Concavity in a coupling for a lattice exciton on a bow tie

The bonds ⟨ij⟩ are 1–2, 1–3, 2–3, 3–4, 3–5, 4–5. An electron hops with amplitude −t and a hole with −t′. They have energy U on the same site and V on bonded sites. Bound the lowest eigenvalue E(U) over the whole range given, and at its midpoint the ground-state mean O of dH/dU, which is the projector on sharing a site.
  (a) t = 1; t′ = 4; V = 0; −5 ≤ U ≤ −1
  (b) t = 3 on 1–2, 4–5 and 2 elsewhere; t′ = 1 on 1–2, 4–5 and 2 elsewhere; V = 0; −3 ≤ U ≤ −1
  (c) t = 1; t′ = 1; V = 0; −15 ≤ U ≤ −9
  (d) t = 3; t′ = 2; V = −2; −8 ≤ U ≤ −4

Bounds are rounded outwards (lower ones down, upper ones up). Percentages come from the rounded numbers as printed.

(a) Let ψ depend on the particles' sites, in the order named. No off-diagonal element is positive, so by Perron–Frobenius some ground state is nonnegative and has every symmetry. Up to the site permutations (1 4 2 5) and (1 2), the amplitudes (with their weights) are ψ₁ on [1,1] (4), ψ₂ on [1,2] (4), ψ₃ on [1,3] (4), ψ₄ on [1,4] (8), ψ₅ on [3,1] (4), ψ₆ on [3,3] (1). The weight w counts the configurations that share an amplitude. H is symmetric for the squared norm Σ wψ², and ⟨H⟩ = Σ wψ(Hψ)/Σ wψ². On the amplitudes, H acts as
  (Hψ)₁ = Uψ₁ − 5ψ₂ − 4ψ₃ − ψ₅
  (Hψ)₂ = −5ψ₁ − 4ψ₃ − ψ₅
  (Hψ)₃ = −4ψ₁ − 4ψ₂ − ψ₃ − 8ψ₄ − ψ₆
  (Hψ)₄ = −4ψ₃ − 5ψ₄ − ψ₅
  (Hψ)₅ = −ψ₁ − ψ₂ − 2ψ₄ − 4ψ₅ − 4ψ₆
  (Hψ)₆ = −4ψ₃ − 16ψ₅ + Uψ₆

For any positive ψ, the lowest level is a weighted average of the entry-by-entry ratios Hψ/ψ, as the overlap of ψ with that nonnegative ground state shows. So the least ratio is a lower bound (Barta). Barta's bound at the two ends:
  at U = −5, ψ = (19, 14, 20, 11, 24, 49) gives Hψ = (−269, −199, −289, −159, −347, −709) and E ≥ −709/49 ≥ −14.47
  at U = −1, ψ = (24, 23, 35, 22, 36, 59) gives Hψ = (−315, −296, −458, −286, −471, −775) and E ≥ −775/59 ≥ −13.14
A minimum of linear functions is concave, so in between E lies above the chord through these bounds: E ≥ −12.8075 + 0.3325U.

The trial state (6, 5, 7, 4, 8, 15) gives
  E ≤ [−1464 − 1320 − 2744 − 1792 − 3552 − 2340 + (144 + 225)U]/(144 + 100 + 196 + 128 + 256 + 225) = (−13212 + 369U)/1049,
so −13.805 ≤ E(−3) ≤ −13.65. The midpoint's ground state is a trial state at both ends, so E(midpoint ± s) ≤ E(midpoint) ± sO. Thus (−13.14 + 13.65)/2 ≤ O ≤ (−13.65 + 14.47)/2, or 0.255 ≤ O ≤ 0.410. Numerically (uncertified) E(−3) ≈ −13.661 and O ≈ 0.332, so the range is 47% of |O|.

(b) Now
  (Hψ)₁ = Uψ₁ − 4ψ₂ − 2ψ₃ − 2ψ₅
  (Hψ)₂ = −4ψ₁ − 2ψ₃ − 2ψ₅
  (Hψ)₃ = −2ψ₁ − 2ψ₂ − 3ψ₃ − 4ψ₄ − 2ψ₆
  (Hψ)₄ = −2ψ₃ − 4ψ₄ − 2ψ₅
  (Hψ)₅ = −2ψ₁ − 2ψ₂ − 4ψ₄ − ψ₅ − 2ψ₆
  (Hψ)₆ = −8ψ₃ − 8ψ₅ + Uψ₆

Barta's bound at the two ends:
  at U = −3, ψ = (15, 12, 20, 10, 16, 35) gives Hψ = (−165, −132, −224, −112, −180, −393) and E ≥ −45/4 = −11.25
  at U = −1, ψ = (25, 23, 40, 22, 32, 60) gives Hψ = (−261, −244, −424, −232, −336, −636) and E ≥ −244/23 ≥ −10.61
The chord gives E ≥ −10.29 + 0.32U.

The trial state (6, 5, 9, 5, 7, 14) gives
  E ≤ [−1248 − 1120 − 3492 − 2080 − 2156 − 1792 + (144 + 196)U]/(144 + 100 + 324 + 200 + 196 + 196) = (−11888 + 340U)/1160,
so −10.930 ≤ E(−2) ≤ −10.83. The ends then give (−10.61 + 10.83) ≤ O ≤ (−10.83 + 11.25), or 0.220 ≤ O ≤ 0.420. Numerically E(−2) ≈ −10.843 and O ≈ 0.305, so the range is 66% of |O|.

(c) Now
  (Hψ)₁ = Uψ₁ − 2ψ₂ − ψ₃ − ψ₅
  (Hψ)₂ = −2ψ₁ − ψ₃ − ψ₅
  (Hψ)₃ = −ψ₁ − ψ₂ − ψ₃ − 2ψ₄ − ψ₆
  (Hψ)₄ = −ψ₃ − 2ψ₄ − ψ₅
  (Hψ)₅ = −ψ₁ − ψ₂ − 2ψ₄ − ψ₅ − ψ₆
  (Hψ)₆ = −4ψ₃ − 4ψ₅ + Uψ₆

Barta's bound at the two ends:
  at U = −15, ψ = (24, 4, 6, 1, 6, 58) gives Hψ = (−380, −60, −94, −14, −94, −918) and E ≥ −95/6 ≥ −15.84
  at U = −9, ψ = (24, 7, 10, 3, 10, 57) gives Hψ = (−250, −68, −104, −26, −104, −593) and E ≥ −125/12 ≥ −10.42
The chord gives E ≥ −2.295 + 0.903U, with its left end kept and its slope rounded down.

The trial state (6, 1, 2, 0, 2, 15) gives
  E ≤ [−144 − 64 − 192 − 192 − 240 + (144 + 225)U]/(144 + 4 + 16 + 16 + 225) = (−832 + 369U)/405,
so −13.131 ≤ E(−12) ≤ −12.98. The ends then give (−10.42 + 12.98)/3 ≤ O ≤ (−12.98 + 15.84)/3, or 0.853 ≤ O ≤ 0.954. Numerically E(−12) ≈ −13.025 and O ≈ 0.911, so the range is 11% of |O|.

(d) Now
  (Hψ)₁ = Uψ₁ − 5ψ₂ − 2ψ₃ − 3ψ₅
  (Hψ)₂ = −5ψ₁ − 2ψ₂ − 2ψ₃ − 3ψ₅
  (Hψ)₃ = −2ψ₁ − 2ψ₂ − 5ψ₃ − 4ψ₄ − 3ψ₆
  (Hψ)₄ = −2ψ₃ − 5ψ₄ − 3ψ₅
  (Hψ)₅ = −3ψ₁ − 3ψ₂ − 6ψ₄ − 4ψ₅ − 2ψ₆
  (Hψ)₆ = −12ψ₃ − 8ψ₅ + Uψ₆

Barta's bound at the two ends:
  at U = −8, ψ = (20, 14, 22, 9, 20, 49) gives Hψ = (−334, −232, −361, −149, −334, −816) and E ≥ −167/10 = −16.7
  at U = −4, ψ = (25, 22, 33, 16, 32, 59) gives Hψ = (−372, −331, −500, −242, −483, −888) and E ≥ −500/33 ≥ −15.16
The chord gives E ≥ −13.62 + 0.385U.

The trial state (5, 4, 6, 3, 6, 12) gives
  E ≤ [−1000 − 1008 − 2304 − 1080 − 2232 − 1440 + (100 + 144)U]/(100 + 64 + 144 + 72 + 144 + 144) = (−9064 + 244U)/668,
so −15.930 ≤ E(−6) ≤ −15.76. The ends then give (−15.16 + 15.76)/2 ≤ O ≤ (−15.76 + 16.7)/2, or 0.300 ≤ O ≤ 0.470. Numerically E(−6) ≈ −15.772 and O ≈ 0.383, so the range is 44% of |O|.